Borromean windows of AAABC and its parts, in Morse wells

Particles move in the three-dimensional continuum at zero total momentum, with H = Σkᵢpᵢ² + gΣxᵢⱼ v(rᵢⱼ), p = −i∇ and v(r) = exp(−2r) − exp(−r). Here k = ħ²/2m is 1/4 for A, 1 for B and 1/3 for C, and x is 0.4 for AA, 1 for AB, 0.47 for AC and 1.1 for BC. Like particles are bosons. For AAA, AAB, AAC, ABC, AAAB, AAAC, AABC and AAABC, numbered as written, bound the critical g above which H has negative spectrum. Which can be bound while none of their parts is?

Bounds are rounded outwards (lower ones down, upper ones up), which can only narrow a proved window. The table's ratios come from the printed bounds, and are also rounded outwards.

Counting nodes at zero energy shows that p² + gv first binds at g₀ ∈ [1.8283, 1.8284]. So a pair binds at g₀(kᵢ + kⱼ)/x, which is in [2.285, 2.286] for AA, [2.285, 2.286] for AB, [2.269, 2.270] for AC and [2.216, 2.217] for BC.
If the kinetic energy T is at least Σaᵢⱼpᵢⱼ², with each pᵢⱼ conjugate to rᵢⱼ, then H ≥ 0 for g ≤ g₀ min(a/x). The naive shares (kᵢ + kⱼ)/(number of bodies − 1) drop each pair's overall motion, and Hall and Post's (kᵢ + kⱼ)(mᵢ + mⱼ)/Σm do not. Better still, take a simplex with squared edges Dᵢⱼ, put (Dⱼₗ − Dᵢₗ)/2Dᵢⱼ of each spectator's pₗ into pᵢⱼ, match T whenever pᵢ = −pⱼ and the rest vanish, and tune D until a is nearly proportional to x. Shares and their equations are exact rationals, used unrounded, and decimals of a/x are rounded down. In the other direction, a trial state has negative energy above g = ⟨T⟩/⟨−Σxv⟩.

AAA. For AA, the naive a/x = 5/8 gives 1.142, and Hall and Post's 5/6 gives 1.523. A Gaussian with ⟨r²⟩ ≈ 19.4 has ⟨T⟩ ≤ 0.1158 and ⟨Σxv⟩ ≤ −0.05120, so its energy is negative from g = 2.262.

AAB. For AA and AB, the naive a/x = (5/8, 5/8) gives 1.142, and Hall and Post's (10/9, 25/36) gives 1.269. Edges D₁₂ = 25 and D₁₃ = 38 give p₁₂ = (p₁ − p₂)/2 and p₁₃ = (p₁ − p₃)/2 + (13/76)p₂. Matching needs
a₁₂ + 0.2164 a₁₃ ≈ 0.5
(1/4) a₁₂ + 1.4503 a₁₃ ≈ 1.25
so T ≈ 0.3256 p₁₂² + 0.8058 (p₁₃² + p₂₃²). Now a/x ≥ (0.8140, 0.8057), and nothing binds up to 1.473. A Gaussian with ⟨r²⟩ ≈ (14.8, 21.1) has ⟨T⟩ ≤ 0.2220 and ⟨Σxv⟩ ≤ −0.1008, so its energy is negative from g = 2.203.

AAC. For AA and AC, the naive a/x = (5/8, 0.6205) gives 1.134, and Hall and Post's (10/11, 0.7898) gives 1.443. Edges D₁₂ = 13 and D₁₃ = 14 give p₁₂ = (p₁ − p₂)/2 and p₁₃ = (p₁ − p₃)/2 + (1/28)p₂. Matching needs
a₁₂ + 0.4311 a₁₃ ≈ 0.5
(1/4) a₁₂ + 1.2870 a₁₃ ≈ 0.5833
so T ≈ 0.3324 p₁₂² + 0.3887 (p₁₃² + p₂₃²). Now a/x ≥ (0.8310, 0.8269), and nothing binds up to 1.511. A Gaussian with ⟨r²⟩ ≈ (18.6, 19.8) has ⟨T⟩ ≤ 0.1285 and ⟨Σxv⟩ ≤ −0.05714, so its energy is negative from g = 2.249.

ABC. For AB, AC and BC, the naive a/x = (5/8, 0.6205, 20/33) gives 1.108, and Hall and Post's (25/32, 1.085, 20/33) gives 1.108. Edges D₁₂ = 62, D₁₃ = 44 and D₂₃ = 64 give p₁₂ = (p₁ − p₂)/2 + (5/31)p₃, p₁₃ = (p₁ − p₃)/2 + (1/44)p₂ and p₂₃ = (p₂ − p₃)/2 − (9/64)p₁. Matching needs
a₁₂ + 0.2278 a₁₃ + 0.4104 a₂₃ ≈ 1.25
0.1147 a₁₂ + a₁₃ + 0.1292 a₂₃ ≈ 0.5833
0.4373 a₁₂ + 0.2732 a₁₃ + a₂₃ ≈ 1.333
so T ≈ 0.8033 p₁₂² + 0.3777 p₁₃² + 0.8789 p₂₃². Now a/x ≥ (0.8032, 0.8035, 0.7989), and nothing binds up to 1.460. A Gaussian with ⟨r²⟩ ≈ (20.6, 15.4, 21.2) has ⟨T⟩ ≤ 0.2364 and ⟨Σxv⟩ ≤ −0.1083, so its energy is negative from g = 2.183.

AAAB. For AA and AB, the naive a/x = (5/12, 5/12) gives 0.761, and Hall and Post's (10/13, 0.4807) gives 0.878. Edges D₁₂ = 19 and D₁₄ = 28 give p₁₂ = (p₁ − p₂)/2 and p₁₄ = (p₁ − p₄)/2 + (9/56)(p₂ + p₃). Matching needs
(3/2) a₁₂ + (361/1568) a₁₄ = 1/2
(1/2) a₁₂ + (2937/1568) a₁₄ = 5/4
so T = (313/1300) (p₁₂² + p₁₃² + p₂₃²) + (196/325) (p₁₄² + p₂₄² + p₃₄²). Now a/x ≥ (0.6019, 0.6030), and nothing binds up to 1.100. A Gaussian with ⟨r²⟩ ≈ (15.7, 21.9) has ⟨T⟩ ≤ 0.2890 and ⟨Σxv⟩ ≤ −0.1759, so its energy is negative from g = 1.643.

AAAC. For AA and AC, the naive a/x = (5/12, 0.4137) gives 0.756, and Hall and Post's (2/3, 0.5791) gives 1.058. Edges D₁₂ = 14 and D₁₄ = 15 give p₁₂ = (p₁ − p₂)/2 and p₁₄ = (p₁ − p₄)/2 + (1/30)(p₂ + p₃). Matching needs
(3/2) a₁₂ + 0.4356 a₁₄ ≈ 0.5
(1/2) a₁₂ + 1.5689 a₁₄ ≈ 0.5833
so T ≈ 0.2484 (p₁₂² + p₁₃² + p₂₃²) + 0.2927 (p₁₄² + p₂₄² + p₃₄²). Now a/x ≥ (0.6208, 0.6226), and nothing binds up to 1.135. A Gaussian with ⟨r²⟩ ≈ (18.8, 20.0) has ⟨T⟩ ≤ 0.1879 and ⟨Σxv⟩ ≤ −0.1112, so its energy is negative from g = 1.690.

AABC. For AA, AB, AC and BC, the naive a/x = (5/12, 5/12, 0.4137, 0.4040) gives 0.738, and Hall and Post's (5/6, 25/48, 0.7239, 0.4040) gives 0.738. Edges D₁₂ = 52, D₁₃ = 77, D₁₄ = 56 and D₃₄ = 80 give p₁₂ = (p₁ − p₂)/2, p₁₃ = (p₁ − p₃)/2 + (25/154)p₂ + (12/77)p₄, p₁₄ = (p₁ − p₄)/2 + (1/28)p₂ + (3/112)p₃ and p₃₄ = (p₃ − p₄)/2 − (21/160)(p₁ + p₂). Matching needs
a₁₂ + 0.2280 a₁₃ + 0.4311 a₁₄ ≈ 0.5
(1/4) a₁₂ + 1.4387 a₁₃ + 0.2240 a₁₄ + 0.3985 a₃₄ ≈ 1.25
(1/4) a₁₂ + 0.1185 a₁₃ + 1.2870 a₁₄ + 0.1360 a₃₄ ≈ 0.5833
0.8603 a₁₃ + 0.5550 a₁₄ + a₃₄ ≈ 1.333
so T ≈ 0.2420 p₁₂² + 0.5999 (p₁₃² + p₂₃²) + 0.2812 (p₁₄² + p₂₄²) + 0.6612 p₃₄². Now a/x ≥ (0.6049, 0.5998, 0.5982, 0.6011), and nothing binds up to 1.093. A Gaussian with ⟨r²⟩ ≈ (15.4, 21.5, 16.4, 22.3) has ⟨T⟩ ≤ 0.3049 and ⟨Σxv⟩ ≤ −0.1864, so its energy is negative from g = 1.636.

AAABC. For AA, AB, AC and BC, the naive a/x = (5/16, 5/16, 0.3102, 10/33) gives 0.554, and Hall and Post's (5/8, 0.3906, 0.5429, 10/33) gives 0.554. Edges D₁₂ = 65, D₁₄ = 95, D₁₅ = 70 and D₄₅ = 99 give p₁₂ = (p₁ − p₂)/2, p₁₄ = (p₁ − p₄)/2 + (3/19)(p₂ + p₃) + (29/190)p₅, p₁₅ = (p₁ − p₅)/2 + (1/28)(p₂ + p₃) + (1/35)p₄ and p₄₅ = (p₄ − p₅)/2 − (25/198)(p₁ + p₂ + p₃). Matching needs
(3/2) a₁₂ + 0.2341 a₁₄ + 0.4311 a₁₅ ≈ 0.5
(1/2) a₁₂ + 1.8657 a₁₄ + 0.2223 a₁₅ + 0.3922 a₄₅ ≈ 1.25
(1/2) a₁₂ + 0.1207 a₁₄ + 1.5740 a₁₅ + 0.1397 a₄₅ ≈ 0.5833
1.2778 a₁₄ + 0.8382 a₁₅ + a₄₅ ≈ 1.333
so T ≈ 0.1939 (p₁₂² + p₁₃² + p₂₃²) + 0.4794 (p₁₄² + p₂₄² + p₃₄²) + 0.2250 (p₁₅² + p₂₅² + p₃₅²) + 0.5322 p₄₅². Now a/x ≥ (0.4846, 0.4793, 0.4787, 0.4838), and nothing binds up to 0.875. A Gaussian with ⟨r²⟩ ≈ (16.1, 22.1, 17.1, 23.0) has ⟨T⟩ ≤ 0.3689 and ⟨Σxv⟩ ≤ −0.2814, so its energy is negative from g = 1.311.

Sums of correlated Gaussians (their number and time in brackets) give upper bounds. The last column is the critical g relative to the g at which one of the cluster's pairs first binds, so it is at most 1.
cluster | critical g ≥ | ≤, small basis | ≤, large basis | ratio
AAA | 1.523 | 1.824 (8, 0.3 s) | 1.822 (32, 4.4 s) | [0.666, 0.798]
AAB | 1.473 | 1.781 (8, 0.1 s) | 1.769 (32, 1.8 s) | [0.644, 0.775]
AAC | 1.511 | 1.824 (8, 0.2 s) | 1.811 (32, 2.2 s) | [0.665, 0.799]
ABC | 1.460 | 1.778 (8, 0.2 s) | 1.756 (32, 1.1 s) | [0.658, 0.793]
AAAB | 1.100 | 1.411 (6, 0.3 s) | 1.402 (28, 8.6 s) | [0.481, 0.614]
AAAC | 1.135 | 1.456 (6, 0.5 s) | 1.446 (28, 9.1 s) | [0.500, 0.638]
AABC | 1.093 | 1.407 (10, 0.4 s) | 1.396 (48, 9.9 s) | [0.493, 0.630]
AAABC | 0.875 | 1.167 (6, 0.5 s) | 1.154 (28, 15 s) | [0.394, 0.521]
AAA is bound with no bound part for 1.822 < g ≤ 2.285. AAB is bound with no bound part for 1.769 < g ≤ 2.285. AAC is bound with no bound part for 1.811 < g ≤ 2.269. ABC is bound with no bound part for 1.756 < g ≤ 2.216. AAAB is bound with no bound part for 1.402 < g ≤ 1.473. AAAC is bound with no bound part for 1.446 < g ≤ 1.511. AABC is bound with no bound part for 1.396 < g ≤ 1.460. AAABC has negative spectrum before any pair does, but AABC is only excluded up to 1.093, so which of them binds first is undecided.